Anticommuting sets for the transverse-field Ising model on an infinite decorated chain of three sites per cell

Each site has a spin ½ with Pauli matrices X, Y, Z, and a string is a product of these. H is the sum of h over all shifts of the site numbers by multiples of 3. Enclose the ground-state energy per cell, e₀, for
  (a) h = −4Z₁Z₃ − 4Z₁Z₅ − Z₂Z₃ − Z₂Z₄ − 4Z₂Z₆ − Z₃Z₄ − 5X₁ − 4X₂ − 5X₃
  (b) h = −Z₁Z₃ − Z₁Z₅ − Z₂Z₃ − Z₂Z₄ − Z₂Z₆ − Z₃Z₄ − 2X₁ − 2X₂ − 2X₃
  (c) h = −3Z₁Z₃ − 3Z₁Z₅ − 2Z₂Z₃ − 2Z₂Z₄ − Z₂Z₆ − Z₃Z₄ − 2X₁ − 4X₂ − 2X₃

Bounds are rounded outwards (lower ones down, upper ones up). Percentages come from the rounded numbers as printed.

(a) Giving each term its own lowest eigenvalue, e₀ ≥ −29. After averaging the state over shifts, a string and its shifts have the same mean. These terms anticommute:
  Z₁Z₃ with X₁, X₃
  Z₁Z₅ with X₁, X₅
  Z₂Z₃ with X₂, X₃
  Z₂Z₄ with X₂, X₄
  Z₂Z₆ with X₂, X₆
  Z₃Z₄ with X₃, X₄
A sum Σ aP of mutually anticommuting strings squares to Σ a², so it is at least −√(Σ a²). Splitting the terms into such groups,
  −5X₁ − 4Z₁Z₃ ≥ −√(25 + 16) = −√41
  −4X₅ − 4Z₁Z₅ ≥ −√(16 + 16) = −4√2
  −5X₆ − 4Z₂Z₆ ≥ −√(25 + 16) = −√41
  −Z₂Z₃ − Z₂Z₄ − Z₃Z₄ ≥ −3 (term by term)
and e₀ ≥ −3 − 4√2 − 2√41 ≥ −21.4632.

Putting a = ⟨P⟩ gives Σ⟨P⟩² ≤ 1 on any such set. These inequalities can be added with weights, even where the sets overlap. The weighted sets
  1 × {Z₁Z₃, X₁}
  3 × {Z₁Z₃, X₃}
  1 × {Z₂Z₃, X₂}
  1 × {Z₂Z₄, X₂}
  1 × {Z₃Z₄, X₃}
  4 × {Z₁Z₅, X₁}
  2 × {Z₂Z₆, X₂}
  2 × {Z₂Z₆, X₆}
add up to 4⟨Z₁Z₃⟩² + 4⟨Z₁Z₅⟩² + ⟨Z₂Z₃⟩² + ⟨Z₂Z₄⟩² + 4⟨Z₂Z₆⟩² + ⟨Z₃Z₄⟩² + 5⟨X₁⟩² + 4⟨X₂⟩² + 6⟨X₃⟩² ≤ 15. By Cauchy–Schwarz, with each squared coupling divided by its coefficient in that sum,
  ⟨h⟩² ≤ 15·(16/4 + 16/4 + 1 + 1 + 16/4 + 1 + 25/5 + 16/4 + 25/6) = 845/2,
so e₀ ≥ −13√10/2 ≥ −20.5549.

For an upper bound, take these blocks side by side (unnormalized, with Z = 1 on ↑), repeated every three sites:
  7|↑↑⟩ + 2|↑↓⟩ + 2|↓↑⟩ + |↓↓⟩ on sites 1 and 3, with ⟨X₁⟩ = ⟨X₃⟩ = 16/29, ⟨Z₁⟩ = ⟨Z₃⟩ = 24/29, ⟨Z₁Z₃⟩ = 21/29
  4|↑⟩ + |↓⟩ on site 2, with ⟨X₂⟩ = 8/17, ⟨Z₂⟩ = 15/17
A term's mean is the product of its parts' means in the blocks. This gives ⟨h⟩ = −4·(21/29) − 4·(24/29)·(15/17) − (15/17)·(24/29) − (15/17)·(24/29) − 4·(15/17)·(24/29) − (24/29)·(24/29) − 5·(16/29) − 4·(8/17) − 5·(16/29) ≤ −18.2832.

Hence −20.5549 ≤ e₀ ≤ −18.2832, a gap of 12% of the trial energy's depth below the spectrum's mean (at 0). A ring of 12 sites gives −18.416 (uncertified).

(b) Term by term, e₀ ≥ −12. Grouping the terms,
  −2X₁ − Z₁Z₃ ≥ −√(4 + 1) = −√5
  −2X₂ − Z₂Z₃ ≥ −√(4 + 1) = −√5
  −2X₃ − Z₃Z₄ ≥ −√(4 + 1) = −√5
  −Z₂Z₄ − Z₁Z₅ − Z₂Z₆ ≥ −3 (term by term)
and e₀ ≥ −3 − 3√5 ≥ −9.7083.

The weighted sets
  1 × {Z₁Z₃, X₁}
  1 × {Z₂Z₃, X₂}
  1 × {Z₂Z₄, X₂}
  1 × {Z₃Z₄, X₃}
  1 × {Z₁Z₅, X₁}
  1 × {Z₂Z₆, X₆}
add up to ⟨Z₁Z₃⟩² + ⟨Z₁Z₅⟩² + ⟨Z₂Z₃⟩² + ⟨Z₂Z₄⟩² + ⟨Z₂Z₆⟩² + ⟨Z₃Z₄⟩² + 2⟨X₁⟩² + 2⟨X₂⟩² + 2⟨X₃⟩² ≤ 6. By Cauchy–Schwarz,
  ⟨h⟩² ≤ 6·(1 + 1 + 1 + 1 + 1 + 1 + 4/2 + 4/2 + 4/2) = 72,
so e₀ ≥ −6√2 ≥ −8.4853.

For an upper bound, take these blocks side by side, repeated every three sites:
  4|↑⟩ + |↓⟩ on site 1, with ⟨X₁⟩ = 8/17, ⟨Z₁⟩ = 15/17
  4|↑⟩ + |↓⟩ on site 2, with ⟨X₂⟩ = 8/17, ⟨Z₂⟩ = 15/17
  4|↑⟩ + |↓⟩ on site 3, with ⟨X₃⟩ = 8/17, ⟨Z₃⟩ = 15/17
This gives ⟨h⟩ = −(15/17)·(15/17) − (15/17)·(15/17) − (15/17)·(15/17) − (15/17)·(15/17) − (15/17)·(15/17) − (15/17)·(15/17) − 2·(8/17) − 2·(8/17) − 2·(8/17) = −2166/289 ≤ −7.4948.

Hence −8.4853 ≤ e₀ ≤ −7.4948, a gap of 13% of the trial energy's depth below the spectrum's mean (at 0). A ring of 12 sites gives −7.545.

(c) Term by term, e₀ ≥ −20. Grouping the terms,
  −2X₁ − 3Z₁Z₃ ≥ −√(4 + 9) = −√13
  −2X₃ − 2Z₂Z₃ ≥ −√(4 + 4) = −2√2
  −4X₅ − 3Z₁Z₅ ≥ −√(16 + 9) = −5
  −2Z₂Z₄ − Z₃Z₄ − Z₂Z₆ ≥ −4 (term by term)
and e₀ ≥ −9 − 2√2 − √13 ≥ −15.4340.

The weighted sets
  1 × {Z₁Z₃, X₁}
  2 × {Z₁Z₃, X₃}
  2 × {Z₂Z₃, X₂}
  2 × {Z₂Z₄, X₂}
  1 × {Z₃Z₄, X₃}
  2 × {Z₁Z₅, X₁}
  1 × {Z₁Z₅, X₅}
  1 × {Z₂Z₆, X₂}
add up to 3⟨Z₁Z₃⟩² + 3⟨Z₁Z₅⟩² + 2⟨Z₂Z₃⟩² + 2⟨Z₂Z₄⟩² + ⟨Z₂Z₆⟩² + ⟨Z₃Z₄⟩² + 3⟨X₁⟩² + 6⟨X₂⟩² + 3⟨X₃⟩² ≤ 12. By Cauchy–Schwarz,
  ⟨h⟩² ≤ 12·(9/3 + 9/3 + 4/2 + 4/2 + 1 + 1 + 4/3 + 16/6 + 4/3) = 208,
so e₀ ≥ −4√13 ≥ −14.4223.

For an upper bound, take these blocks side by side, repeated every three sites:
  |↑↓⟩ + |↓↑⟩ + 7|↓↓⟩ on sites 1 and 3, with ⟨X₁⟩ = ⟨X₃⟩ = 14/51, ⟨Z₁⟩ = ⟨Z₃⟩ = −49/51, ⟨Z₁Z₃⟩ = 47/51
  |↑⟩ + 4|↓⟩ on site 2, with ⟨X₂⟩ = 8/17, ⟨Z₂⟩ = −15/17
This gives ⟨h⟩ = −3·(47/51) − 3·(−49/51)·(−15/17) − 2·(−15/17)·(−49/51) − 2·(−15/17)·(−49/51) − (−15/17)·(−49/51) − (−49/51)·(−49/51) − 2·(14/51) − 4·(8/17) − 2·(14/51) ≤ −13.4502.

Hence −14.4223 ≤ e₀ ≤ −13.4502, a gap of 7.2% of the trial energy's depth below the spectrum's mean (at 0). A ring of 12 sites gives −13.489.